Bounds on ground-state correlations in the spinless t–V model on the anisotropic triangular lattice at n = 2/3

Spinless fermions move on an infinite two-dimensional lattice. The bond vectors, in the lattice basis, are of two types:
  α (sides): (1,0), (0,1), with t = 1, V = 1.5
  β (one diagonal): (1,1), with t = 0.3, V = 0.45
Each site has six bonds.

  H = Σ_bonds [−t T_ij + V n_i n_j],

with T_ij = c†_i c_j + h.c. and n_i = c†_i c_i. There are n = 2/3 fermions per site, and e is the ground-state energy per site. What can be proved about ⟨n(00) n(11)⟩ and ⟨T(00,11)⟩ and about other local means, in any ground state averaged over the translations and point symmetries of H? Sites are named by position, so 10 is the site at (1,0).

Bounds and proved ranges are rounded outwards (lower ends down, upper ends up). Percentages and ratios come from the printed numbers.

The state's expectation values (moments) have the given density, and obey four more kinds of constraint. Minimizing and maximizing a mean over all symmetric moments that do so is a semidefinite program, whose dual certifies the range.

Positivity: ⟨O†O⟩ ≥ 0 for every O on one bond, and for all linear combinations of the following. Operators are taken from windows: those of radius 0 to 3, counted in bonds, around the sites 00 11 hold 2, 10, 24 and 44 sites. The largest supplies c_i. That of radius 1 supplies n_i; c†_i c_j; c_i c_j; ñ_i c_j; ñ_i c_l. Here a pair i, j is a bond; l is two bonds from i; ñ_i = n_i − ½. Adjoints are included. Positivity is also imposed for all O on the sites 00 01 02 10 11 12. These involve 763 moments and give e ≥ 0.607.

Energy: a ground state lies below every trial state. Uncorrelated sites, filled at random, have energy 23/15. A Hartree–Fock state with about equal densities on all sites gives e ≤ 0.716. Separate strips holding 13/15 of the bonds, in matrix-product states of bond dimension 120, give e ≤ 0.724. So the moments' energy is held below 0.716.

Stationarity: ⟨[H, O]⟩ = 0 for every number-conserving O. A search among O of low degree gave six independent equations with no new moments.

Stability: the state is a ground state of H − μN for some chemical potential μ, so ⟨O†[H − μN, O]⟩ ≥ 0. This is imposed for linear combinations of one-site operators from the window of radius 1. Since μ is unknown, they have to conserve N. For Hermitian O it is the sum rule ⟨[O, [H, O]]⟩ ≥ 0:
  O = n(00) gives 4⟨T(00,01)⟩ + 0.6⟨T(00,11)⟩ ≥ 0.

The table has the proved ranges as constraints are added, and then as some are weakened again.
constraints | ⟨n(00) n(11)⟩ | ⟨T(00,11)⟩ | seconds
single bonds and energy | 0.333 to 0.667 | −0.667 to 0.667 | <0.1
positivity and energy | 0.360 to 0.551 | −0.294 to 0.182 | 5
+ stationarity | 0.367 to 0.533 | −0.294 to 0.182 | 6
+ stability | 0.367 to 0.533 | −0.294 to 0.182 | 7
no energy ceiling | 0.333 to 0.667 | −0.520 to 0.563 | 4
no energy ceiling and no stability | 0.333 to 0.667 | −0.563 to 0.563 | 4
For ⟨n(00) n(11)⟩, stationarity narrows the range by 13%. With no ceiling it is 2.0 times as wide. For ⟨T(00,11)⟩, stationarity leaves the range as it is. With no ceiling it is 2.3 times as wide.

With all constraints, the proved ranges are these, beside uncertified values.
mean | bonds apart | proved range | best trial state
⟨T(00,11)⟩ | 1 | −0.294 to 0.182 | −0.102
⟨T(00,01)⟩ | 1 | 0.244 to 0.390 | 0.372
⟨T(00,20)⟩ | 2 | −0.253 to 0.145 | −0.006
⟨T(00,21)⟩ | 2 | −0.217 to 0.082 | −0.103
⟨T(00,22)⟩ | 2 | −0.243 to 0.304 | 0.085
⟨T(01,10)⟩ | 2 | −0.403 to 0.087 | −0.204
⟨n(00) n(11)⟩ | 1 | 0.367 to 0.533 | 0.442
⟨n(00) n(01)⟩ | 1 | 0.343 to 0.419 | 0.410
⟨n(00) n(20)⟩ | 2 | 0.350 to 0.571 | 0.444
⟨n(00) n(22)⟩ | 2 | 0.335 to 0.573 | 0.443
⟨n(01) n(10)⟩ | 2 | 0.354 to 0.575 | 0.434
⟨n(00) n(21)⟩ | 2 | 0.362 to 0.571 | 0.442

The energy itself is known to 13% of the 0.817 gained over the uncorrelated sites: 0.607 ≤ e ≤ 0.716.